Three electrons in a box with a barrier, in one dimension

Three electrons (ħ = m = 1) move in the continuum between hard walls at x = ±6, in the potential v(x) = 4χ[0.5, 1.5], where χ is 1 on its interval and 0 elsewhere. They have the softened Coulomb repulsion w(r) = 2/√(r² + 1). E is the lowest doublet, and E′ the lowest quartet.

Bounds, including those on w, one-electron levels and Onsager's cost, are rounded outwards (lower ones down, upper ones up). Tabulated gaps and the percentage recovered come from the printed numbers.

The lowest one-electron levels are:
orbital | free wavenumber | energy to first order in v | certified at least
1 | (1/12)π | 0.034 + 0.619 | 0.104
2 | (1/6)π | 0.137 + 0.174 | 0.209
3 | (1/4)π | 0.308 + 0.333 | 0.419
4 | (1/3)π | 0.548 + 0.471 | 0.830
5 | (5/12)π | 0.857 + 0.120 | 0.942
Dropping w gives E ≥ 2 × 0.104 + 0.209 = 0.417, and w ≥ w(12) ≥ 0.166 for each of three pairs raises that to 0.915.

Onsager: w is positive definite, so the three electrons with countercharges 0.8, 0.8 and 1 at −4.25, −1.25 and 4 have energy ≥ 0, self-terms included. In place of their repulsion, v gains 0.8w(|x + 4.25|) + 0.8w(|x + 1.25|) + w(|x − 4|), at a cost of ½(3 + 0.8² + 0.8² + 1²)w(0) + 0.64w(3) + 0.8w(5.25) + 0.8w(8.25) ≤ 6.177. The new levels give E ≥ 2 × 2.244 + 2.301 − 6.177 = 0.612, recovering 12% of w's effect (about 1.68).

A preliminary trial state gives E ≤ 2.1. Bazley's inequality w ≥ P[P(w + c)⁻¹P]⁻¹P − c holds for any projection P and shift c > 0. If P keeps the orbital products with energy under the cutoff 2.1 + 3c, all others stay at or above 2.1, and a finite matrix gives the bound. Projected singly, the pairs in the orbitals (1,1,2), even or odd under exchange, would trade means for harmonic means:
pair | number | ⟨w⟩ | 1/⟨1/(w + 0.02)⟩ − 0.02
(1,1) even | 1 | 1.284 | 1.089
(1,2) odd | 1.5 | 0.345 − 0.001 ≈ 0.344 | 0.323
(1,2) even | 0.5 | 0.345 + 0.001 ≈ 0.346 | 0.323
First order is about 0.417 + 1.284 + 1.5 × 0.344 + 0.5 × 0.346 ≈ 2.390. The cutoff 2.16 keeps 40 doublets and gives 2.092. The best trial state's main configurations in the first eight orbitals have these uncertified weights.
orbitals | energy | in that matrix's lowest state | in the best trial state
(1,1,2) | 2 × 0.104 + 0.209 = 0.417 | 0.6504 | 0.6554
(2,3,3) | 0.209 + 2 × 0.419 = 1.047 | 0.2096 | 0.2082
(1,2,5) | 0.104 + 0.209 + 0.942 = 1.255 | 0.0941 | 0.0892
(1,1,4) | 2 × 0.104 + 0.830 = 1.038 | 0.0173 | 0.0178
(1,2,3) | 0.104 + 0.209 + 0.419 = 0.732 | 0.0112 | 0.0112
(3,3,4) | 2 × 0.419 + 0.830 = 1.668 | 0.0066 | 0.0069
(1,4,5) | 0.104 + 0.830 + 0.942 = 1.876 | 0.0030 | 0.0031
all others | – | 0.0078 | 0.0082

Rayleigh–Ritz gives upper bounds, and gaps are relative to w's effect, 1.68.
c | cutoff | states | lower | upper | gap | time
0.02 | 2.16 | 40 | 2.0920 | 2.0943 | 0.14% | 70 ms
0.5 | 3.6 | 103 | 2.09372 | 2.09397 | 0.015% | 0.11 s
1.5 | 6.6 | 316 | 2.093835 | 2.093892 | 0.0034% | 0.18 s
3 | 11.1 | 778 | 2.093846 | 2.093885 | 0.0023% | 0.62 s
At the fixed cutoff 6.6, c = 0.075 gives 2.093800, c = 0.75 gives 2.093825, c = 1.5 gives 2.093835 and c = 1.65 gives only the omitted states' 6.6 − 3 × 1.65 = 1.65. Altogether 2.093846 ≤ E ≤ 2.093885. Even without w, the enclosures of the orbital energies would leave a gap of 3.1×10⁻⁵.

The same method encloses the other state.
state | bound without w | main orbitals and weight | lower | upper | minus E
lowest quartet | 0.732 | (1,2,3), 91% | 2.143370 | 2.143414 | [0.049485, 0.049568]

Other repulsions give:
w | E | E′ − E
0.2/√(r² + 1) | [0.61303, 0.61307] | [0.26896, 0.26905]
0.5/√(r² + 1) | [0.89250, 0.89255] | [0.20909, 0.20920]
1/√(r² + 1) | [1.32657, 1.32662] | [0.13191, 0.13201]
3/√(r² + 1) | [2.77821, 2.77826] | [0.01936, 0.01947]